The transverse-field Ising model on a polyhedron of 14 triangles and 6 quadrilaterals, at Γ = 2

With Pauli matrices on 15 sites, H = C − Γ Σ Xᵢ and C = Σ J ZᵢZⱼ over 33 bonds:
J = 2 on 1–8, 2–3, 3–4, 3–5, 3–6, 7–8, 8–9, 8–10, 11–15, 12–15, 13–15, 14–15
J = −1 on the path 9–10–…–14, 1–2, 1–7, 1–10, 2–4, 2–6, 4–5, 4–10, 4–11, 5–6, 5–12, 6–7, 6–13, 7–9, 7–13, 9–14, 11–14
Bound the lowest energy E₀.

Bounds are rounded outwards (lower ones down, upper ones up), and the values g(b) are rounded down before they are summed. Errors come from the printed bounds.

C is least, −45, in 2 configurations, such as {1,2,4,5,6,7,9…14} down. So −45 − 15×2 = −75 ≤ E₀ ≤ −45. Give each site half of its bonds' energy, of size at most ½Σ|J|. Xᵢ anticommutes with that, so E₀ ≥ −6×√(2² + 2.5²) − 6×√(2² + 3²) − 3×√(2² + 4²) ≥ −54.260.

No off-diagonal element is positive, so E₀ ≥ min Hψ/ψ over configurations, for any ψ > 0 (Barta). Take ψ = r^(C/2) with r = 0.7924. If flipping site i raises C by 2bᵢ, then Hψ/ψ = Σ g(bᵢ) with g(b) = −b/2 − 2×0.7924ᵇ, which is at least −4.311 at b = 8, −3.496 at 6, −3.125 at 5, −2.789 at 4, −2.496 at 3, −2.256 at 2, −2.085 at 1, −2 at 0, −2.024 at −1, −2.186 at −2, −2.52 at −3, −3.073 at −4, −3.902 at −5, −5.08 at −6, −8.867 at −8. The worst configuration at 9 of the 27 values of C:
C | configurations | down spins of the worst | Hψ/ψ
−45 | 2 | {1,2,4,5,6,7,9…14} | 3g(8) + 6g(6) + 6g(5) ≥ −52.659
−35 | 12 | {1,2,4,5,6,7,9…13} | 2g(8) + 4g(6) + 4g(5) + 3g(4) + g(3) + g(−5) ≥ −49.871
−33 | 18 | {1,2,4,5,6,7,9,10,11,12,14} | 2g(8) + 3g(6) + 4g(5) + 3g(4) + 2g(3) + g(−6) ≥ −50.049
−29 | 24 | {3,8} | 2g(8) + 4g(6) + 4g(5) + 2g(2) + 2g(1) + g(−8) ≥ −52.655
−17 | 516 | {3,4,8} | g(8) + 2g(6) + 2g(5) + 2g(4) + 2g(3) + g(2) + 2g(1) + g(0) + g(−6) + g(−8) ≥ −50.496
−13 | 978 | {3} | g(8) + 2g(6) + 2g(5) + 4g(2) + 4g(1) + 2g(−8) ≥ −52.651
−9 | 1548 | {2,3,5,8} | g(8) + 2g(6) + g(5) + g(3) + 4g(2) + g(1) + g(0) + g(−1) + 2g(−5) + g(−8) ≥ −48.728
1 | 3072 | {1,3,5,8,9} | 3g(4) + g(3) + 4g(2) + g(0) + 2g(−1) + 3g(−5) + g(−8) ≥ −46.508
17 | 192 | {2…6,9} | 2g(0) + 6g(−1) + 4g(−2) + g(−4) + 2g(−8) ≥ −45.695
The other 18 values of C give at least −52.647, so Barta's bound is E₀ ≥ −52.659.

The eigenvector certifies −50.17564 ≤ E₀ ≤ −50.17563. It has mean X ≈ 0.35, and weight ≈ 0.62 on the 2 minima of C. Optimized Barta and Rayleigh bounds, with sizes counted after symmetry, and errors from that upper end relative to the 5.17563 that it gains below −45:
  log ψ ∝ C (1 parameter): −52.652 (48%) and −48.877 (25%)
  a weight per bond (5 parameters, 0.1 s): −51.681 (29%) and −49.248 (18%)
  + ZᵢZⱼ at distance 2 (11 parameters, 0.3 s): −50.843 (13%) and −49.973 (3.9%)
  + all ZᵢZⱼ (16 parameters, 0.3 s): −50.655 (9.3%) and −50.025 (2.9%)
  + any function of each bᵢ (25 parameters, 0.9 s): −50.251 (1.5%) and −50.151 (0.48%)
Minimizing ⟨H⟩ subject only to ⟨O†O⟩ ≥ 0 needs no enumeration. It gives −50.777 (12%; 51 moments) with O spanned by 1 and single Paulis, −50.777 (12%; 139 moments, 0.2 s) with bond ZZ too and −50.208 (0.63%; 1106 moments, 7 s) with all bond strings.

The two simple lower bounds at other fields, each retuned:
Γ | anticommutation ≥ | r | Barta ≥ | E₀ ≤
0.25 | −45.17 | 0.6 | −45.20 | −45.08
1 | −47.50 | 0.7174 | −47.17 | −46.28
3 | −63.89 | 0.8401 | −61.10 | −56.78
10 | −156.80 | 0.9483 | −154.27 | −151.95